Moment hierarchy for the transverse-field Ising antiferromagnet on the bilayer maple-leaf lattice, J = (1, 1, 1, 1), h = 2

Spins 1/2 with Pauli matrices X, Y, Z sit on the infinite bilayer maple-leaf lattice. Its 2D cell has twelve sites (A1 to A12), and A10(0,−1) is A10 shifted by (0,−1) cells. Each cell's 36 bonds form four symmetry classes:
class 1, J₁ = 1: A1–A2, A1–A4, A2–A4, A3–A5, A3–A10, A5–A10, A6–A9, A6–A12, A7–A8, A7–A11, A8–A11, A9–A12 (in a layer, making triangles)
class 2, J₂ = 1: A1–A10(0,−1), A2–A5(1,0), A3–A4, A6–A11, A7–A9(−1,0), A8–A12(0,1) (in a layer, making dimers)
class 3, J₃ = 1: A1–A3(0,−1), A1–A5(1,0), A2–A3, A2–A10(1,0), A4–A5, A4–A10(0,−1), A6–A7, A6–A8(0,−1), A7–A12(−1,0), A8–A9(−1,0), A9–A11, A11–A12(0,1) (in a layer, making hexagons)
class 4, J₄ = 1: A1–A12, A2–A9, A3–A11, A4–A6, A5–A7, A8–A10 (rungs, making dimers)
H = Σ J ZᵢZⱼ − h Σ Xᵢ counts each bond once, with h = 2. Bound the ground-state energy per site, e.

Bounds and proved ranges are rounded outwards (lower ends down, upper ends up), and a tiny safety margin can shift even round values. Gaps and percentages come from the printed numbers.

Let z₁, z₂, z₃, z₄ be the means of ⟨ZZ⟩ over each class and x that of ⟨X⟩ over the sites. Then e = z₁ + 0.5 z₂ + z₃ + 0.5 z₄ − 2x. A site's X term anticommutes with its half of its bonds, of norm 3. Their squares add, so e ≥ −√(2² + 3²) ≥ −3.6056.

Any state bounds e from above. These repeat a unit along the given cell vectors, perhaps with commuting or disjoint gates on top, so that interval arithmetic can evaluate them on the infinite lattice.
optimized unit | repeated by | e ≤
24 unentangled spins | (1,2) (1,0) | −2.3008
24 spins with 72 commuting gates exp(−iθSᶻSᶻ), one a bond, in local axes | (1,2) (1,0) | −2.3465
one 16-site and one 8-site cluster | (1,2) (1,0) | −2.3337
one 16-site and one 8-site cluster joined by five 4-site gates | (1,2) (1,0) | −2.3472

The matrix ⟨P†Q⟩ over any list of operators is positive semidefinite in every state. A ground state averaged over symmetries keeps its energy, so entries can be equated under translations and 12 point operations, and many vanish or coincide by spin symmetries and time reversal. Optimizing over the remaining entries, or moments, is a semidefinite program, whose dual certificate is verified in interval arithmetic. The list is centred on A1, with 1 included, and reach is the sum of an operator's sites' distances from the centre, in bonds. For example, with A1, A2, A10(0,−1), A3(0,−1) as sites 0 to 3, the matrix's real part includes
P \ Q | Z₀ | Z₁ | Z₂ | Z₃ | iY₀
Z₀ | 1 | z₁ | z₂ | z₃ | x
Z₁ | z₁ | 1 | ⟨Z₁Z₂⟩ | ⟨Z₁Z₃⟩ | 0
Z₂ | z₂ | ⟨Z₁Z₂⟩ | 1 | z₁ | 0
Z₃ | z₃ | ⟨Z₁Z₃⟩ | z₁ | 1 | 0
iY₀ | x | 0 | 0 | 0 | 1

rung | operators added (how many) | moments | e ≥ | relative gap to −2.3472 | uncertified z₁, z₂, z₃, z₄, x | seconds
1 | X, Y, Z to reach 1 (21); H's own bond strings to reach 1 (6) | 63 | −2.5600 | 9.1% | −0.34, −0.08, −0.53, −0.65, 0.66 | <0.1
2 | X, Y, Z to reach 2 (63); H's own bond strings to reach 2 (10) | 249 | −2.4963 | 6.4% | −0.33, −0.05, −0.55, −0.65, 0.63 | <0.1
3 | other Pauli strings on bonds to reach 2 (80) | 1018 | −2.4335 | 3.7% | −0.26, −0.02, −0.47, −0.55, 0.71 | 0.8
4 | X, Y, Z to reach 5 (366) | 4208 | −2.4215 | 3.2% | −0.26, −0.01, −0.48, −0.56, 0.69 | 29

Starting from rung 3's −2.4335, each group of operators is either dropped or extended by one shell, and the extensions' gains were used to choose rung 4:
operators | e ≥ if dropped | next reach (how many) | moments | e ≥ if extended
X, Y, Z | −2.4954 | 3 (135) | 1823 | −2.4251
H's own bond strings | −2.4626 | 3 (32) | 1447 | −2.4327
other Pauli strings on bonds | −2.4963 | not run | – | –
Dropping other Pauli strings on bonds costs most, 0.0628 or 73% of that rung's gap. Of the extensions that were run, that of X, Y, Z gains most, 0.0084 or 9.7% of that rung's gap.

Rung 4 raises the −3.6056 found by hand to −2.4215, with a separate certificate that isn't printed. So −2.4215 ≤ e ≤ −2.3472, which is 0.0464 to 0.1207 below the unentangled state's −2.3008. Diagonalizing 12 sites with periods (1,0) (0,1) gives an uncertified −2.2337, which the upper bound rules out for the infinite lattice. Minimizing and maximizing a mean under rung 3 and e ≤ −2.3472 bounds it too.
symmetry-averaged mean | rung 4, uncertified | best trial state | proved range
z₁ | −0.264 | −0.226 | −0.328 to −0.041
z₂ | −0.013 | 0.010 | −0.368 to 0.299
z₃ | −0.480 | −0.481 | not run
z₄ | −0.563 | −0.552 | not run
x | 0.695 | 0.685 | 0.497 to 0.898
ZZ on A1–A6 (2 steps) | 0.238 | not run | −0.012 to 0.386
ZZ on A1–A7(1,0) (2 steps) | 0.446 | not run | 0.057 to 0.745
ZZ on A1–A10(1,−1) (3 steps) | −0.384 | not run | −0.783 to 0.506
ZZ on A1–A11 (3 steps) | −0.349 | not run | not run
ZZ on A1–A8(1,−1) (4 steps) | 0.383 | not run | not run

At other values of h, rung 3 and a state with commuting gates, its repeating unit and angles chosen afresh for each row, give these bounds, beside some of the rung's uncertified means:
h | e ≥ | e ≤ | relative gap | x | ZZ on A1–A6
0.5 | −1.7123 | −1.7084 | 0.23% | 0.19 | 0.33
1 | −1.8603 | −1.8349 | 1.4% | 0.40 | 0.31
1.5 | −2.1099 | −2.0459 | 3.1% | 0.58 | 0.29
2.5 | −2.8149 | −2.7313 | 3.1% | 0.82 | 0.17
3 | −3.2444 | −3.1956 | 1.5% | 0.90 | 0.10
4 | −4.1758 | −4.1561 | 0.47% | 0.95 | 0.04